The one-dimensional soft-Coulomb model of [He–H–H]⁺

Three electrons on a continuous line repel by w(r) = 1/√(r² + 2.25), in atomic units. Fixed nuclei of charges 2, 1 and 1 at x = −2, 0.5 and 2 attract each with v(x) = −2/√((x + 2)² + 2.25) − 1/√((x − 0.5)² + 2.25) − 1/√((x − 2)² + 2.25). E is the lowest doublet. Nuclear repulsion is not included.

Bounds, including those on v, orbital energies and Onsager's cost, are rounded outwards (lower ones down, upper ones up). Gaps and the percentage recovered come from the printed numbers.

Cutting the line at ±11 with Neumann conditions can only lower E, and v ≥ −0.382 outside. With one, two or three electrons out there, their repulsion dropped and the rest bounded as below, the energy is at least −3.024 − 0.382 = −3.406, −1.745 − 2 × 0.382 = −2.509 or −3 × 0.382 = −1.146. So a lower bound for |x| < 11 holds on the whole line, up to −3.406.

At the nuclei, v(−2) = −4/3 − 1/√8.5 − 1/√18.25 = −1.910, v(0.5) = −2/√8.5 − 2/3 − 1/√4.5 = −1.824 and v(2) = −2/√18.25 − 1/√4.5 − 2/3 = −1.606. Inside the cuts, orbitals 1 to 4 have energies of at least −1.745, −1.444, −1.098, −0.826. Dropping w gives E ≥ −2 × 1.745 − 1.444 = −4.934.

Onsager: w is positive definite, so the three electrons with countercharges 1.3, 0.8 and 0.6 at −2, 0.5 and 2 have energy ≥ 0, self-terms included. In place of their repulsion, v becomes −0.7/√((x + 2)² + 2.25) − 0.2/√((x − 0.5)² + 2.25) − 0.4/√((x − 2)² + 2.25), at a cost of ½(3 + 1.3² + 0.8² + 0.6²)w(0) + 0.48w(1.5) + 1.04w(2.5) + 0.78w(4) ≤ 2.663. The new levels inside the cuts give E ≥ −2 × 0.521 − 0.358 − 2.663 = −4.063, recovering 74% of w's effect (about 1.18).

A preliminary trial state gives E ≤ −3.75. Bazley's inequality w ≥ P[P(w + c)⁻¹P]⁻¹P − c holds for any projection P and shift c > 0. If P keeps the orbital products with energy under the cutoff −3.75 + 3c, all others stay at or above −3.75, and a finite matrix gives the bound. Projected singly, the pairs in the orbitals (1,1,2), even or odd under exchange, would trade means for harmonic means:
pair | number | ⟨w⟩ | 1/⟨1/(w + 0.1)⟩ − 0.1
(1,1) even | 1 | 0.497 | 0.461
(1,2) odd | 1.5 | 0.420 − 0.084 ≈ 0.336 | 0.312
(1,2) even | 0.5 | 0.420 + 0.084 ≈ 0.504 | 0.468
First order is about −4.934 + 0.497 + 1.5 × 0.336 + 0.5 × 0.504 ≈ −3.681. The cutoff −3.45 keeps 31 doublets and gives −3.761. The best trial state's main configurations in the first eight orbitals have these uncertified weights.
orbitals | energy | in that matrix's lowest state | in the best trial state
(1,1,2) | −2 × 1.745 − 1.444 = −4.934 | 0.8770 | 0.8720
(1,2,3) | −1.745 − 1.444 − 1.098 = −4.287 | 0.0648 | 0.0670
(1,1,4) | −2 × 1.745 − 0.826 = −4.316 | 0.0392 | 0.0410
(1,1,3) | −2 × 1.745 − 1.098 = −4.588 | 0.0155 | 0.0153
(1,3,4) | −1.745 − 1.098 − 0.826 = −3.669 | 0.0005 | 0.0007
(2,3,3) | −1.444 − 2 × 1.098 = −3.640 | 0.0006 | 0.0006
(1,2,4) | −1.745 − 1.444 − 0.826 = −4.015 | 0.0005 | 0.0006
all others | – | 0.0019 | 0.0028

Rayleigh–Ritz with walls at ±11 gives upper bounds, and gaps are relative to w's effect, 1.18.
c | cutoff | Neumann states | lower | upper | gap | time
0.1 | −3.45 | 31 | −3.7610 | −3.7559 | 0.43% | 30 ms
0.3 | −2.85 | 83 | −3.7583 | −3.7568 | 0.13% | 40 ms
0.7 | −1.65 | 324 | −3.75743 | −3.75720 | 0.019% | 70 ms
1.5 | 0.75 | 1334 | −3.757279 | −3.757260 | 0.0016% | 0.86 s
With fewer states, Neumann cuts at ±4 give −3.853 inside but only −4.231 outside, and walls there give −3.638. Neumann cuts at ±7 give −3.759 inside and −3.648 outside, and walls there give −3.756. Altogether −3.757279 ≤ E ≤ −3.757260.

Moving the three nuclei gives:
spacings | nuclear repulsion | that plus E
1.5, 0.5 | w(0.5) + 2w(1.5) + 2w(2) = 2.3753 | [−1.85623, −1.85607]
2, 1 | w(1) + 2w(2) + 2w(3) = 1.9510 | [−2.04005, −2.03993]
2.5, 1.5 | w(1.5) + 2w(2.5) + 2w(4) = 1.6255635 | [−2.131716, −2.131696]
3, 2 | w(2) + 2w(3) + 2w(5) = 1.3794 | [−2.17116, −2.17097]
4, 3 | w(3) + 2w(4) + 2w(7) = 1.0457 | [−2.17862, −2.17845]
The total falls at each step outwards.